Frustration among ten commuting Pauli strings on five qubits

Each site has a spin ½ with Pauli matrices X, Y, Z, and a string is a product of these. Using the relations among its commuting terms, find the lowest eigenvalue E₀ of
  (a) H = −2X₁Y₅ − 3Y₃Y₄ − 3X₁Y₂Y₃ − Z₁Z₂Z₅ − 2Y₁Z₂X₅ − 2Z₂Z₃X₄ − 2Y₂Y₄Y₅ + 2Z₁X₂Y₃X₅ + 3X₁Y₃Y₄Y₅ − 2Z₁X₃Z₄Z₅
  (b) H = −Z₁X₅ − 2Y₃Y₄ − 3X₁Y₂Z₅ − 2Y₂X₃Z₄ − 2X₂Y₃X₅ + 2X₂Y₄X₅ − Y₁Z₂Y₃Z₅ − 3Y₁Z₂Y₄Z₅ + Y₁Z₃X₄Y₅ − Z₂X₃X₄X₅
  (c) H = −3Y₁Z₅ − Y₃Y₄ − 3Y₁Y₂Y₄ − 2X₁X₂Y₅ − 2Z₁X₂X₅ − 3Y₂Y₄Z₅ − 2Y₁Z₂Z₃Z₄ − X₁Z₂Y₃X₅ − Z₁Z₂Y₄Y₅ − 2Z₁Z₃X₄X₅
  (d) H = −X₁X₅ − Y₃Y₄ − 2X₁Y₂Y₄ − Y₁Z₂Y₅ − Z₂X₃X₄ − 2Z₂Z₃Z₄ + Y₂Y₃X₅ − 2Y₁X₂Y₄Z₅ − 2Y₁Z₃Z₄Y₅ + Z₁X₃X₄Z₅

(a) Give each string the sign that H favours: g₁ = X₁Y₅, g₂ = Y₃Y₄, g₃ = X₁Y₂Y₃, g₄ = Z₁Z₂Z₅, g₅ = Y₁Z₂X₅, g₆ = Z₂Z₃X₄, g₇ = Y₂Y₄Y₅, g₈ = −Z₁X₂Y₃X₅, g₉ = −X₁Y₃Y₄Y₅, g₁₀ = Z₁X₃Z₄Z₅. With the projectors uₖ = (1 − gₖ)/2,
  H = −22 + 4u₁ + 6u₂ + 6u₃ + 2u₄ + 4u₅ + 4u₆ + 4u₇ + 4u₈ + 6u₉ + 4u₁₀.

Where a product is −1, at least one factor is −1. Among the frustrated products are
  g₁g₂g₉ = (X₁Y₃Y₄Y₅)(−X₁Y₃Y₄Y₅) = −1, so u₁ + u₂ + u₉ ≥ 1
  g₃g₇g₉ = (X₁Y₃Y₄Y₅)(−X₁Y₃Y₄Y₅) = −1, so u₃ + u₇ + u₉ ≥ 1
With weights 4 and 2 they add up to 4u₁ + 4u₂ + 2u₃ + 2u₇ + 6u₉ ≥ 6. No coefficient exceeds H's, so E₀ ≥ −22 + 6 = −16.

The strings g₁, g₂, g₃, g₄ and g₆ are independent, so some state has g₁ = g₂ = g₃ = g₄ = g₆ = 1. In it
  g₅ = g₁g₄ = 1
  g₇ = g₁g₂g₃ = 1
  g₈ = g₁g₃g₄ = 1
  g₉ = −g₁g₂ = −1
  g₁₀ = g₂g₄g₆ = 1
It pays for g₉, and has energy −22 + 6 = −16. The bounds meet, so E₀ = −16.

(b) Let g₁ = Z₁X₅, g₂ = Y₃Y₄, g₃ = X₁Y₂Z₅, g₄ = Y₂X₃Z₄, g₅ = X₂Y₃X₅, g₆ = −X₂Y₄X₅, g₇ = Y₁Z₂Y₃Z₅, g₈ = Y₁Z₂Y₄Z₅, g₉ = −Y₁Z₃X₄Y₅, g₁₀ = Z₂X₃X₄X₅. Then
  H = −18 + 2u₁ + 4u₂ + 6u₃ + 4u₄ + 4u₅ + 4u₆ + 2u₇ + 6u₈ + 2u₉ + 2u₁₀.

Among the frustrated products are
  g₂g₅g₆ = (X₂Y₄X₅)(−X₂Y₄X₅) = −1, so u₂ + u₅ + u₆ ≥ 1
  g₇g₉g₁₀ = (−Z₂X₃X₄X₅)(Z₂X₃X₄X₅) = −1, so u₇ + u₉ + u₁₀ ≥ 1
With weights 4 and 2 they add up to 4u₂ + 4u₅ + 4u₆ + 2u₇ + 2u₉ + 2u₁₀ ≥ 6, so E₀ ≥ −18 + 6 = −12.

The strings g₁, g₂, g₃, g₄ and g₅ are independent, so some state has g₁ = g₂ = g₃ = g₄ = 1, g₅ = −1. In it
  g₆ = −g₂g₅ = 1
  g₇ = −g₁g₃g₅ = 1
  g₈ = −g₁g₂g₃g₅ = 1
  g₉ = −g₁g₂g₃g₄ = −1
  g₁₀ = −g₂g₄g₅ = 1
It pays for g₅ and g₉, and has energy −18 + 4 + 2 = −12. The bounds meet, so E₀ = −12.

(c) Let g₁ = Y₁Z₅, g₂ = Y₃Y₄, g₃ = Y₁Y₂Y₄, g₄ = X₁X₂Y₅, g₅ = Z₁X₂X₅, g₆ = Y₂Y₄Z₅, g₇ = Y₁Z₂Z₃Z₄, g₈ = X₁Z₂Y₃X₅, g₉ = Z₁Z₂Y₄Y₅, g₁₀ = Z₁Z₃X₄X₅. Then
  H = −20 + 6u₁ + 2u₂ + 6u₃ + 4u₄ + 4u₅ + 6u₆ + 4u₇ + 2u₈ + 2u₉ + 4u₁₀.

Among the frustrated products are
  g₁g₄g₅ = (−Z₁X₂X₅)(Z₁X₂X₅) = −1, so u₁ + u₄ + u₅ ≥ 1
  g₃g₄g₉ = (−Z₁Z₂Y₄Y₅)(Z₁Z₂Y₄Y₅) = −1, so u₃ + u₄ + u₉ ≥ 1
  g₂g₇g₈g₁₀ = (−Y₁Z₂X₃X₄)(X₁Z₂Y₃X₅)(Z₁Z₃X₄X₅) = (−Z₁Z₃X₄X₅)(Z₁Z₃X₄X₅) = −1, so u₂ + u₇ + u₈ + u₁₀ ≥ 1
  g₃g₅g₇g₁₀ = (X₁Z₂Y₄X₅)(Y₁Z₂Z₃Z₄)(Z₁Z₃X₄X₅) = (−Z₁Z₃X₄X₅)(Z₁Z₃X₄X₅) = −1, so u₃ + u₅ + u₇ + u₁₀ ≥ 1
With weights 2, 2, 2 and 2 they add up to 2u₁ + 2u₂ + 4u₃ + 4u₄ + 4u₅ + 4u₇ + 2u₈ + 2u₉ + 4u₁₀ ≥ 8, so E₀ ≥ −20 + 8 = −12.

The strings g₁, g₂, g₃, g₄ and g₇ are independent, so some state has g₁ = g₂ = g₃ = g₄ = g₇ = 1. In it
  g₅ = −g₁g₄ = −1
  g₆ = g₁g₃ = 1
  g₈ = −g₁g₂g₃g₄ = −1
  g₉ = −g₃g₄ = −1
  g₁₀ = g₁g₃g₄g₇ = 1
It pays for g₅, g₈ and g₉, and has energy −20 + 4 + 2 + 2 = −12. The bounds meet, so E₀ = −12.

(d) Let g₁ = X₁X₅, g₂ = Y₃Y₄, g₃ = X₁Y₂Y₄, g₄ = Y₁Z₂Y₅, g₅ = Z₂X₃X₄, g₆ = Z₂Z₃Z₄, g₇ = −Y₂Y₃X₅, g₈ = Y₁X₂Y₄Z₅, g₉ = Y₁Z₃Z₄Y₅, g₁₀ = −Z₁X₃X₄Z₅. Then
  H = −14 + 2u₁ + 2u₂ + 4u₃ + 2u₄ + 2u₅ + 4u₆ + 2u₇ + 4u₈ + 4u₉ + 2u₁₀.

Among the frustrated products are
  g₂g₅g₆ = (−Z₂Z₃Z₄)(Z₂Z₃Z₄) = −1, so u₂ + u₅ + u₆ ≥ 1
  g₁g₃g₄g₈ = (Y₂Y₄X₅)(Y₁Z₂Y₅)(Y₁X₂Y₄Z₅) = (−Y₁X₂Y₄Z₅)(Y₁X₂Y₄Z₅) = −1, so u₁ + u₃ + u₄ + u₈ ≥ 1
With weights 2 and 2 they add up to 2u₁ + 2u₂ + 2u₃ + 2u₄ + 2u₅ + 2u₆ + 2u₈ ≥ 4, so E₀ ≥ −14 + 4 = −10.

The strings g₁, g₂, g₃, g₄ and g₅ are independent, so some state has g₁ = g₅ = −1, g₂ = g₃ = g₄ = 1. In it
  g₆ = −g₂g₅ = 1
  g₇ = −g₁g₂g₃ = 1
  g₈ = −g₁g₃g₄ = 1
  g₉ = −g₂g₄g₅ = 1
  g₁₀ = g₁g₄g₅ = 1
It pays for g₁ and g₅, and has energy −14 + 2 + 2 = −10. The bounds meet, so E₀ = −10.